Intermediate Hamiltonians for the Morse potential in two dimensions

In the continuum in two dimensions, H = −∇² + V(r) (ħ = 1, mass ½), with V(r) = 300(12e^(−2r) − 2e^(−r)). Bound the lowest level E with |m| = 1 and with |m| = 2, by splitting off a solvable Coulomb Hamiltonian H₀ and projecting the rest on N functions. Errors, in brackets, are relative to the binding energy.

Bounds are rounded outwards (lower ones down, upper ones up), and the Sturmians' κ and Z in the safe direction. Errors come from the printed numbers.

Write H = H₀ + W with W > 0. By Cauchy–Schwarz, W ≥ Σ|i⟩(B⁻¹)ᵢⱼ⟨j| for any N functions, where Bᵢⱼ = ⟨i|1/W|j⟩. Bazley takes H₀'s lowest eigenstates, so the levels are bounded below by those of an N×N matrix, but capped at the first level of H₀ that is left out. Ritz's upper bound uses ⟨i|W|j⟩ in place of B⁻¹. Integrals and eigenvalues are enclosed in interval arithmetic, and errors are measured from the middle of a validated node count's interval. The tables give that matrix's lowest eigenvalue, the cap, and the resulting bounds.

For |m| = 1, −20.14 < E < −20.13, and the next level is between −12.16 and −12.15. The base potential −70/r leaves W = 70/r − 600e^(−r) + 3600e^(−2r). H₀'s levels begin −4900/9, −196 and −100, and its first two reduced radial functions are r^(3/2) e^(−70r/3) and (1 − 28r/3)r^(3/2) e^(−14r). In the first, ⟨1/W⟩ ≈ 0.000294488, whose inverse 3395.72 replaces ⟨W⟩ ≈ 3581.39. For N = 2, with normalized functions, B ≈ [[0.000294488, −0.0000423882], [−0.0000423882, 0.000518148]] and B⁻¹ ≈ [[3436.19, 281.105], [281.105, 1952.95]].
N | matrix's lowest | cap | lower | Ritz | lower, next level
1 | 2851.3 | −196 | −196 (873%) | 3037 (15200%) | −196 (1510%)
2 | 1691.1 | −100 | −100.0 (397%) | 1789 (8990%) | −100.0 (723%)
3 | 841.6 | −4900/81 | −60.5 (200%) | 966 (4900%) | −60.5 (398%)
4 | 291.0 | −4900/121 | −40.5 (101%) | 409 (2130%) | −40.5 (233%)
6 | −19.167 | −196/9 | −21.8 (8.3%) | 6.9 (134%) | −21.8 (79%)
The cap sets the lower bound on E at N = 1, 2, 3, 4 and 6.

Bound Coulomb states are not complete, but the Sturmians Sₙ, which are r^(3/2) e^(−κr) times Laguerre polynomials orthonormal in the weight 1/r, are. With a base −Z/r, they make H₀ + κ² diagonal, with entries 2κ(n + 1.5) − Z for n = 0, 1, …. Projecting W on Sₙ/r then proves E ≥ −κ² if that diagonal plus B⁻¹ is positive, and no omitted entry is negative. Any Z ≥ 66 keeps W positive, and Z is taken about as large as the omitted entries allow. The Ritz column uses its own κ, at which −κ² is its result. For N = 1, κ = 14 and Z = 70 give the entries −28 and 0, and B⁻¹ ≈ 271.515 lifts the first to 240. For N = 2, κ = 10 and Z = 70 give the entries −40, −20 and 0. Then B ≈ [[0.00306802, 0.000933444], [0.000933444, 0.00295385]], and the sum [[320.615, −113.958], [−113.958, 354.553]] has determinant 100000.
N | κ | Z | lower | Sturmian Ritz | time
1 | 14 | 70 | −196 (873%) | none found | 70 ms
2 | 10 | 70 | −100.0 (397%) | none found | 0.3 s
3 | 7.78 | 70 | −60.6 (201%) | −4.2 (79%) | 0.5 s
4 | 6.37 | 70 | −40.6 (102%) | −7.8 (61%) | 0.7 s
6 | 4.67 | 70 | −21.9 (8.8%) | −16.0 (21%) | 1.1 s
From below, these Sturmians don't beat the best result with six bound states.

For |m| = 2, −19.690 < E < −19.689, and the next level is between −11.79 and −11.78. With the base −70/r, H₀'s levels begin −196, −100 and −4900/81, and its first two reduced radial functions are r^(5/2) e^(−14r) and (1 − 4r)r^(5/2) e^(−10r). In the first, ⟨1/W⟩ ≈ 0.000462919, whose inverse 2160.21 replaces ⟨W⟩ ≈ 2285.62. For N = 2, with normalized functions, B ≈ [[0.0004629189, −0.0001039497], [−0.0001039497, 0.0009248740]] and B⁻¹ ≈ [[2216.14, 249.079], [249.079, 1109.22]].
N | matrix's lowest | cap | lower | Ritz | lower, next level
1 | 1964.2 | −100 | −100.0 (408%) | 2090 (10700%) | −100.0 (749%)
2 | 951.2 | −4900/81 | −60.5 (207%) | 1088 (5630%) | −60.5 (413%)
3 | 333.0 | −4900/121 | −40.5 (106%) | 462 (2450%) | −40.5 (244%)
4 | 50.02 | −4900/169 | −29.0 (47%) | 138 (801%) | −29.0 (146%)
6 | −20.344 | −4900/289 | −20.35 (3.4%) | −17.8 (9.6%) | −17.0 (44%)
The cap sets the lower bound on E at N = 1, 2, 3 and 4.

The deeper base −76/r, tuned for N = 6, has the levels −231.04, −5776/49 and −5776/81. In its lowest state, ⟨1/W⟩ ≈ 0.000434644, whose inverse 2300.73 replaces ⟨W⟩ ≈ 2424.24. For N = 2, with normalized functions, B ≈ [[0.000434644, −0.0000912401], [−0.0000912401, 0.000825741]] and B⁻¹ ≈ [[2355.37, 260.256], [260.256, 1239.79]].
N | matrix's lowest | cap | lower | Ritz | lower, next level
1 | 2069.7 | −5776/49 | −117.9 (499%) | 2194 (11200%) | −118 (901%)
2 | 1058.4 | −5776/81 | −71.4 (263%) | 1187 (6130%) | −71.4 (506%)
3 | 414.7 | −5776/121 | −47.8 (143%) | 540 (2840%) | −47.8 (306%)
4 | 92.9 | −5776/169 | −34.2 (74%) | 183 (1030%) | −34.2 (190%)
6 | −20.083 | −5776/289 | −20.09 (2.0%) | −14.5 (26%) | −20.0 (70%)
The cap sets the lower bound on E at N = 1, 2, 3 and 4.

With Sturmians, the entries are 2κ(n + 2.5) − Z. For N = 1, κ = 10 and Z = 70 give the entries −20 and 0, and B⁻¹ ≈ 448.211 lifts the first to 430. For N = 2, κ = 7.78 and Z = 70 give the entries −31.1, −15.54 and 0.02. Then B ≈ [[0.00206104, 0.000217341], [0.000217341, 0.00228925]], and the sum [[458.999, −46.5299], [−46.5299, 425.702]] has determinant 190000.
N | κ | Z | lower | Sturmian Ritz | time
1 | 10 | 70 | −100.0 (408%) | none found | 60 ms
2 | 7.78 | 70 | −60.6 (208%) | −3.3 (83%) | 0.2 s
3 | 6.37 | 70 | −40.6 (106%) | −6.9 (65%) | 0.4 s
4 | 5.39 | 70 | −29.1 (48%) | −11.2 (43%) | 0.7 s
6 | 4.472 | 76 | −20.00 (1.6%) | −18.2 (7.6%) | 1.1 s
From below, six Sturmians beat the best result with six bound states.